Glauber dynamics of the Ising antiferromagnet in a field on the cubic lattice with a site on every edge

Every site of the cubic lattice with a site on every edge (each corner site has 6 neighbours; each edge site has 2 neighbours) has a spin + or −. A configuration's weight has a factor 1/2 per bond with equal spins and 3 per +. At rate 1 each site is redrawn given the rest. Bound the generator's least nonzero decay rate Δ, for all large periodic systems whose sides are multiples of 6 cells.

All bounds and ranges are rounded outwards (lower limits down, upper ones up). The percentage width comes from the printed bounds.

Dobrushin's bound. A one-site difference between two coupled copies heals at rate 1. It spreads to a neighbour no faster than its influence, the total variation by which it changes that neighbour's law. So Δ ≥ 1 − Σ influence. Throughout, outside neighbours are treated as independent, even if shared or adjacent, which only adds cases. A site's law, as one neighbour (the partner) changes, with one row for each value of its odds:
other neighbours | odds +:− without the partner | P(+) if the partner is +, − | influence
corner site:
+++++ | 3:32 | 3/67, 3/19 | 144/1273
++++− | 3:8 | 3/19, 3/7 | 36/133
+++−− | 3:2 | 3/7, 3/4 | 9/28
++−−− | 6:1 | 3/4, 12/13 | 9/52
+−−−− | 24:1 | 12/13, 48/49 | 36/637
−−−−− | 96:1 | 48/49, 192/193 | 144/9457
edge site:
+ | 3:2 | 3/7, 3/4 | 9/28
− | 6:1 | 3/4, 12/13 | 9/52
Here weighting corner and edge sites 7:4 multiplies each term by the neighbour's weight over the site's, and 1 − max((24/7)·9/28, (7/2)·9/28) is −1/8, so it fails.

Pairs. Minus the generator is a sum H of projectors hₓ = 1 − (conditional average over site x), which commute unless adjacent, so H² ≥ H + Σ{h,h′} over bonds. Also {h,h′} ≥ −c(th + h′/t) for any t > 0, with c the two sites' maximal correlation given the rest. The largest distinct values:
their odds without each other | joint weights | c²
3:2, 3:2 | [[9,12], [12,4]] | 108²/(21·16·21·16) = 81/784
So the largest c equals the largest influence, and this gains nothing on Dobrushin.

The coefficient of h may depend on the other sites, which h leaves alone. An exact check shows {h,h′} + ah + a′h′ ≥ 0 with these a, listed by the site's odds without its partner, for partner +, −:
corner site: 3:32 → 0.155, −0.021; 3:8 → 0.19, 0.094; 3:2 → 0.185, 0.202; 6:1 → 0.107, 0.218; 24:1 → 0.028, 0.185; 96:1 → 0, 0.154
edge site: 3:2 → 0.463, 0.688; 6:1 → 0.237, 0.463
Over its bonds, a site's a add up, for example, to 6·0.155 = 0.93 amid ++++++ (corner); −0.021 + 5·0.19 = 0.929 amid +++++− (corner); 2·0.094 + 4·0.185 = 0.928 amid ++++−− (corner); 3·0.202 + 3·0.107 = 0.927 amid +++−−− (corner); 4·0.218 + 2·0.028 = 0.928 amid ++−−−− (corner); 2·0.463 = 0.926 amid ++ (edge); 0.688 + 0.237 = 0.925 amid +− (edge); 2·0.463 = 0.926 amid −− (edge). The largest possible sum is 0.93, so Δ ≥ 0.07.

Clusters. A semidefinite program shares the products in H² among the bonds and the connected sets of k sites, so that each set's Σb{h,h′} + Σah is ≥ 0 for every boundary. Then Δ ≥ 1 − Σa, summed over the sets that contain a site.
k | shapes | boundary cases | Δ ≥ (each a constant) | Δ ≥ (each a depends on the neighbours) | unknowns in the latter | seconds
2 | 1 | 12 | fails (≈ −0.11) | 0.0759 | 16 | 0.01
3 | 2 | 48 | 0.0136 | 0.130 | 54 | 0.06
4 | 2 | 88 | 0.0543 | 0.147 | 84 | 0.4
5 | 4 | 259 | 0.0762 | 0.160 | 158 | 9
Without the positive products of non-neighbours, k = 5 gives 0.102.

Upper bound. Δ ≤ ⟨H²⟩/⟨H⟩ for any test function. Take Σεₓuₓ, with u = 1, −1 on +, − and ε alternating in sign, of size 2:1 on corner and edge sites. With dₓ = hₓuₓ, the ratio is 1 + 2Σ_bonds Re(ε*ε′)⟨dd′⟩/Σ_sites |ε|²⟨d²⟩. Each average lies between its extremes over all boundary conditions of a surrounding patch:
patch | ⟨d²⟩ corner | ⟨d²⟩ edge | ⟨dd′⟩ | Δ ≤
8 sites (0.02 s) | 0.382 to 0.588 | 0.374 to 0.877 | 0.07 to 0.188 | 0.663
10 sites (0.02 s) | 0.39 to 0.588 | 0.386 to 0.857 | 0.072 to 0.183 | 0.649
14 sites (0.03 s) | 0.403 to 0.587 | 0.415 to 0.708 | 0.077 to 0.147 | 0.587
20 sites (0.5 s) | 0.411 to 0.586 | 0.423 to 0.706 | 0.081 to 0.147 | 0.565
Per cell, the last is 1 + (−24·0.081)/(4·0.586 + 3·0.706). So 0.160 ≤ Δ ≤ 0.565, a width of 72% of the upper bound.